An interlayer exciton above a metal gate in a magnetic field

The carriers' planes are d = 1 apart, and the nearer is 2 from the gate, so v = 1/√(r² + 1) − 1/√(r² + 25). In excitonic units the relative motion in the continuum plane has H = −½∇² + V, with V = −v + 0.005r² for equal masses and zero pseudomomentum in a field B = 0.2. Enclose E, the lowest level with angular momentum m = 0.

Bounds are rounded outwards (lower ones down, upper ones up), and coefficients so as to raise the parabola. Gaps and percentages come from the printed numbers.

Near 0, v ≈ 0.8, and far out v ≈ 12/r³. Since V ≥ −1/r, the Coulomb level with no nodes, n = 1/2, gives E ≥ −1²/(2·0.5²) = −2. V is concave in r², so it lies below the parabola −0.5212 + 0.07599r² that touches at r = 1.6. Its frequency is ω = √0.15198, so E ≤ −0.5212 + ω ≤ −0.1313.

The positive function ψ = (r + 1.5)^(1.8) exp(−1.2r) has
  Hψ/ψ = V − 0.72 + 2.76/(r + 1.5) − 0.72/(r + 1.5)².
Interval arithmetic shows that this exceeds −0.25 everywhere, so by Barta's theorem E does too.
Some values, each from the unrounded v:
r | r·v | V | parabola | Hψ/ψ
0.05 | 0.0399 | −0.799 | −0.521 | −0.0378
0.2 | 0.156 | −0.781 | −0.518 | −0.126
0.4 | 0.292 | −0.728 | −0.509 | −0.195
0.8 | 0.467 | −0.580 | −0.473 | −0.236
1 | 0.511 | −0.506 | −0.445 | −0.237
2 | 0.523 | −0.242 | −0.217 | −0.232
4 | 0.345 | −0.00636 | 0.695 | −0.248
8 | 0.144 | 0.302 | 4.34 | −0.135

Temple's E ≥ ⟨H⟩ − variance/(ρ − ⟨H⟩) needs a floor ρ under all but one level of m = 0. Counting nodes in a staircase below V gives ρ = 0.159. The trial φ = (1 + 0.96r)exp(−0.96r) has Hφ = (0.9216 − 0.442368r)exp(−0.96r) + Vφ, so ⟨H⟩ ≈ 0.153600000 − 0.398806746 + 0.018084491 = −0.227122255, the first term being kinetic, with variance 0.001653. Subtracting 0.001653/0.3861 gives E ≥ −0.2315.

Lehmann's and Ritz's bounds from (1 + αr)exp(−αr), with a geometric sequence of α chosen afresh in each row. The moments (uncertified) are Ritz's, and the variance is that of the mixture with the highest Temple bound. Gaps are relative to the last ⟨v⟩.
functions | first α | ratio | ⟨r⟩ | ⟨v⟩ | variance | lower | upper | gap/⟨v⟩ | seconds, given the α
1 | 0.96 | – | 1.62 | 0.399 | 0.0017 | −0.2315 | −0.2271 | 0.011 | 0.02
2 | 1 | 3 | 1.58 | 0.404 | 1.4e-4 | −0.22822 | −0.22785 | 9.1e-4 | 0.02
3 | 1 | 1.5 | 1.57 | 0.406 | 6.1e-5 | −0.228008 | −0.227918 | 2.2e-4 | 0.02
5 | 0.9 | 1.2 | 1.56 | 0.407 | 4.6e-6 | −0.2280026 | −0.2279984 | 1.0e-5 | 0.03
8 | 1 | 1.2 | 1.56 | 0.407 | 3.1e-8 | −0.227998739 | −0.227998674 | 1.6e-7 | 0.07

So −0.227998739 ≤ E ≤ −0.227998674. Half of the variance comes from r < 0.25 with one function, and from r < 4.7 with 8. Relative to ⟨v⟩, the earlier lower bounds fall short of the best upper one by 435% (Coulomb) and 5.4% (Barta).

Some low levels:
m, level | parabola | lower | upper
0, 1 | −0.1313 | −0.22800 | −0.22799
1, 1 | 0.1137 | 0.06029 | 0.06030
0, 2 | 0.2504 | 0.16395 | 0.16396
2, 1 | 0.2504 | 0.22565 | 0.22566
1, 2 | 0.366 | 0.30275 | 0.30278
0, 3 | 0.4747 | 0.39756 | 0.39767
So 2p lies at least 0.103 below 2s.